Five strictly correlated electrons in a three-dimensional harmonic dot

In continuous three-dimensional space, five electrons have the angle-averaged density ρ of oscillator orbitals of unit length, with four internal states. By radial nodes and angular momentum, the occupations are 4 in (0, 0) and 1 in (0, 1). Pairs at distance d repel with w = 1/d. V is the least mean repulsion of any plan, a joint distribution of the 5 positions with density ρ.

Bounds on V are rounded outwards (lower ones down, upper ones up), and percentages come from the printed numbers.

A first bound uses only ∫r²ρ = 4·1.5 + 1·2.5 = 8.5. As Σ_{i<j} d² = 5Σ|r_i|² − |Σr_i|², the mean d² of the 10 pairs is at most (1/2)·8.5 = 4.25, and since w is falling and convex in d², V is at least 10 times w at that d²: V ≥ 4.85.

Upper bounds. The mean number N(r) within r is 1, 2, … at r = 0.761, 1.04, 1.30, 1.62. Cut ρ into 2000 thin shells of equal weight, deal them into 400 equally likely configurations, optimize each one's angles and rotate it at random. Placing electrons at N(r) = t, 1 + t, 2 + t, … for 0 < t < 1 gives V ≤ 5.49197, the zigzag t, 2 − t, 2 + t, 4 − t, 4 + t gives 5.44744, and annealing the deal gives 5.43907 (4 s).

Lower bounds. Suppose w ≥ g = u(r) + u(r′) + Σ_{l≤L} K_l(r, r′) P_l(cos θ) at all radii and mutual angles θ, where each kernel K_l is positive semidefinite. Summed over all pairs and self-pairs, its term is a sum of squared multipole moments, which average at least those of ρ (zero for l > 0). So V ≥ 4∫ρu + ½∬ρρK₀ − ½Σ∫ρK_l(r, r). A semidefinite program finds g in 18 radial splines, and interval arithmetic checks it everywhere, lowering it slightly where needed. Gaps to the best plan are relative to its repulsion:
L | unknowns | V ≥ | gap | time | g at r = r′ = 1.2
0 | 171 | 4.44562 | 18% | 5 s | 0.417
1 | 342 | 5.41260 | 0.49% | 5 s | 0.579 + 0.209 cos θ
2 | 513 | 5.43765 | 0.026% | 6 s | 0.614 + 0.254 cos θ + 0.057 P₂
3 | 684 | 5.43772 | 0.025% | 7 s | 0.614 + 0.255 cos θ + 0.057 P₂
4 | 855 | no gain | 0.025% | 9 s | 0.614 + 0.255 cos θ + 0.057 P₂
Terms of g under 0.0005 in size are left out.

So 5.43772 ≤ V ≤ 5.43907. What follows is uncertified.

The bound's derivative approximates the Kantorovich potential v = δV/δρ; a trap −v would balance the repulsion. The last three columns are averages over the best plan, for an electron at r and for the count within r:
r | N(r) | ρ | v − v(2.2) | r² × outward force | distance to nearest neighbour | count's variance
0.42 | 0.20 | 0.62 | 1.62 | 0.14 | 1.4 | 0.16
0.62 | 0.59 | 0.52 | 1.44 | 0.37 | 1.4 | 0.24
0.78 | 1.06 | 0.43 | 1.28 | 0.64 | 1.4 | 0.23
0.92 | 1.56 | 0.35 | 1.13 | 0.90 | 1.4 | 0.41
1 | 1.86 | 0.31 | 1.04 | 1.06 | 1.4 | 0.51
1.2 | 2.64 | 0.21 | 0.832 | 1.48 | 1.4 | 0.37
1.3 | 3.01 | 0.17 | 0.730 | 1.70 | 1.5 | 0.20
1.4 | 3.36 | 0.13 | 0.631 | 1.91 | 1.6 | 0.25
1.6 | 3.95 | 0.079 | 0.446 | 2.27 | 1.6 | 0.09
1.8 | 4.38 | 0.043 | 0.280 | 2.57 | 1.7 | 0.23
2.2 | 4.83 | 0.010 | 0 | 3.00 | 2.1 | 0.14

How closely the rounded series for g follow w at r = r′ = 1.2:
θ | w | L = 1 | L = 2 | L = 3
15° | 3.192 | 0.781 | 0.911 | 0.912
30° | 1.610 | 0.760 | 0.870 | 0.870
45° | 1.089 | 0.727 | 0.808 | 0.809
60° | 0.833 | 0.684 | 0.734 | 0.734
75° | 0.684 | 0.633 | 0.657 | 0.657
90° | 0.589 | 0.579 | 0.586 | 0.586
105° | 0.525 | 0.525 | 0.525 | 0.525
120° | 0.481 | 0.475 | 0.480 | 0.479
150° | 0.431 | 0.398 | 0.430 | 0.429
180° | 0.417 | 0.370 | 0.417 | 0.416

Each program's dual is a relaxed pair distribution. In any plan 5 + 2⟨Σ_{i<j} P_l(cos θ)⟩ is a mean square, but these distributions need to keep it nonnegative only for l ≤ L:
l | L = 1 | L = 2 | L = 3 | plan
1 | 0.1 | 0.1 | 0.2 | 0.2
2 | −2.6 | 0.4 | 0.4 | 0.5
3 | 11 | 6 | 6 | 7
4 | 8 | 9 | 9 | 7
5 | 0.009 | 0.6 | 1.0 | 3
6 | 5 | 7 | 6 | 5

Some of the plan's configurations, as radii and angles from the outermost, with their repulsion before rounding:
1.6 at 0°, 1.6 at 137°, 1.2 at 104°, 1.1 at 102°, 0.33 at 66°: repulsion 5.46
1.8 at 0°, 1.5 at 145°, 1.2 at 106°, 0.96 at 93°, 0.48 at 71°: repulsion 5.48
1.8 at 0°, 1.5 at 144°, 1.2 at 109°, 0.82 at 87°, 0.58 at 76°: repulsion 5.50
1.8 at 0°, 1.5 at 150°, 1.2 at 106°, 0.76 at 84°, 0.66 at 79°: repulsion 5.49
2.0 at 0°, 1.4 at 156°, 1.1 at 102°, 0.74 at 79°, 0.73 at 78°: repulsion 5.45